Replacing the long-range repulsion in a 13-dot piece of the square lattice by a short-range lower bound

The dots, with one orbital each, lie on a square grid:

 1   2   3       4   5
 6   7   8   9  10  11
            12  13

The 16 nearest-neighbour bonds are 1–2–3, 4–5, 6–7–8–9–10–11, 12–13, 1–6, 2–7, 3–8, 4–10, 5–11, 9–12 and 10–13. The Hamiltonian is H = −t Σ hᵢⱼ + U Σ nᵢ↑nᵢ↓ + Σ Vᵢⱼnᵢnⱼ, where hᵢⱼ = Σσ (c†ᵢσ cⱼσ + h.c.) hops along a bond. Here t = 1 and U = 20, so energies are in units of t. The last sum has each pair of dots once. At r spacings apart, Vᵢⱼ is 4/r rounded to 0.01.

E₀ is the lowest energy of this finite extended Hubbard model with three electrons. How much of the repulsion can a short-range model keep, while staying below it as an operator?

Bounds are rounded outwards (lower ones down, upper ones up), and the uniform repulsion W is rounded down. Errors come from the printed numbers.

Up to one-body terms the repulsion is ½Σᵢⱼ Vᵢⱼnᵢnⱼ, with Vᵢᵢ = U. Some of its rows are:
dot 1: 20.00, 4.00, 2.00, 1.00, 0.80, 4.00, 2.83, 1.79, 1.26, 0.97, 0.78, 1.11, 0.89
dot 2: 4.00, 20.00, 4.00, 1.33, 1.00, 2.83, 4.00, 2.83, 1.79, 1.26, 0.97, 1.41, 1.11
dot 3: 2.00, 4.00, 20.00, 2.00, 1.33, 1.79, 2.83, 4.00, 2.83, 1.79, 1.26, 1.79, 1.41
dot 4: 1.00, 1.33, 2.00, 20.00, 4.00, 0.97, 1.26, 1.79, 2.83, 4.00, 2.83, 1.79, 2.00
dot 5: 0.80, 1.00, 1.33, 4.00, 20.00, 0.78, 0.97, 1.26, 1.79, 2.83, 4.00, 1.41, 1.79
dot 6: 4.00, 2.83, 1.79, 0.97, 0.78, 20.00, 4.00, 2.00, 1.33, 1.00, 0.80, 1.26, 0.97

Put xᵢ = nᵢ − ρᵢ, with ρ = (0.3, 0.22, 0.06, 0.2, 0.44, 0.27, 0.18, 0.11, 0.23, 0.2, 0.27, 0.3, 0.22) rounded from the density of H's numerical ground state, so that Σxᵢ = 0; all eigenvalues below are on such neutral vectors. If V − W is positive semidefinite on them, dropping ½x·(V − W)x can only lower the energy. This is Onsager's argument, and it leaves the repulsion W and a one-body potential. The simpler model's ground state, tried in the full H, also gives an upper bound. A uniform on-site W can be as large as V's least eigenvalue, 14.353, whose charge pattern is (0.23, −0.36, 0.23, 0.09, −0.09, −0.27, 0.45, −0.44, 0.34, −0.33, 0.14, −0.12, 0.13). With W = 14.35, the dropped term's mean in H's numerical ground state is spread over V's eigenvectors as follows.

eigenvalue v | ⟨x²⟩ along it | ½(v − 14.35)⟨x²⟩
14.353 | 0.1935 | 0.0003
14.514 | 0.2237 | 0.018
15.106 | 0.2888 | 0.109
15.462 | 0.2222 | 0.124
15.910 | 0.1707 | 0.133
16.435 | 0.2422 | 0.252
16.794 | 0.2570 | 0.314
17.499 | 0.2052 | 0.323
17.775 | 0.1843 | 0.316
19.997 | 0.1246 | 0.352
21.996 | 0.0708 | 0.271
28.274 | 0.0254 | 0.177

A small semidefinite program then chooses, for each of three ranges, a W that is positive semidefinite on neutral vectors and makes that mean nearly least, and V − W ⪰ 0 is checked exactly after rounding. The longest-ranged W is not shown. The table has each entry where some W isn't 0.

dot or pair | V | W on-site | W up to one bond
1 | 20.00 | 14.91 | 17.60
2 | 20.00 | 14.35 | 15.99
3 | 20.00 | 14.26 | 16.69
4 | 20.00 | 15.23 | 16.80
5 | 20.00 | 14.82 | 17.56
6 | 20.00 | 15.29 | 17.75
7 | 20.00 | 13.28 | 16.19
8 | 20.00 | 14.45 | 16.09
9 | 20.00 | 14.43 | 15.40
10 | 20.00 | 13.10 | 15.76
11 | 20.00 | 15.50 | 15.91
12 | 20.00 | 15.27 | 16.57
13 | 20.00 | 15.33 | 16.86
1–2 | 4.00 | 0 | 1.11
1–6 | 4.00 | 0 | 1.76
2–3 | 4.00 | 0 | 1.17
2–7 | 4.00 | 0 | 0.21
3–8 | 4.00 | 0 | 1.27
4–5 | 4.00 | 0 | 1.48
4–10 | 4.00 | 0 | 0.92
5–11 | 4.00 | 0 | 1.10
6–7 | 4.00 | 0 | 1.26
7–8 | 4.00 | 0 | 0.97
8–9 | 4.00 | 0 | 0.75
9–10 | 4.00 | 0 | 0.78
9–12 | 4.00 | 0 | 0.51
10–11 | 4.00 | 0 | 0.26
10–13 | 4.00 | 0 | 0.69
12–13 | 4.00 | 0 | 1.36

Each interacting model's energy is certified by Cholesky factorization in every spin sector, in about 0.2 s. The best determinant found, with Sᶻ = 3/2, gives −1.606, which is 0.148 above the last row's upper bound. Errors are measured from that bound, as shares of this correlation energy.

W | largest eigenvalue of V − W | dropped term's mean in H's state | Σ⟨nᵢ↑nᵢ↓⟩ in the simpler model | E₀ ≥ | E₀ ≤ | lower bound's error
none (Hartree) | 28.27 | 18.234 | 0.63 | −25.759 | 15.494 | 16220%
uniform on-site | 13.92 | 2.389 | 0.01 | −4.978 | −0.868 | 2178%
on-site | 13.76 | 1.986 | 0.01 | −4.753 | −0.813 | 2026%
up to one bond | 9.52 | 0.638 | 0.01 | −2.695 | −1.296 | 636%
up to two bonds | 5.01 | 0.238 | 0.004 | −2.065 | −1.625 | 210%
all of V | 0.00 | 0.000 | 0.003 | −1.755 | −1.754 | –

A lower bound loses the dropped mean plus whatever the simpler model gains by relaxing: in the row “on-site”, 1.986 + 1.013 = 2.999. Cutting V off in the fluctuations x, while keeping the one-body potential, isn't safe. Taking U alone or U and the bonds' Vᵢⱼ as W leaves least eigenvalues of −5.65 and −4.98 in V − W, and gives energies of about 1.755 and −0.867, both above E₀.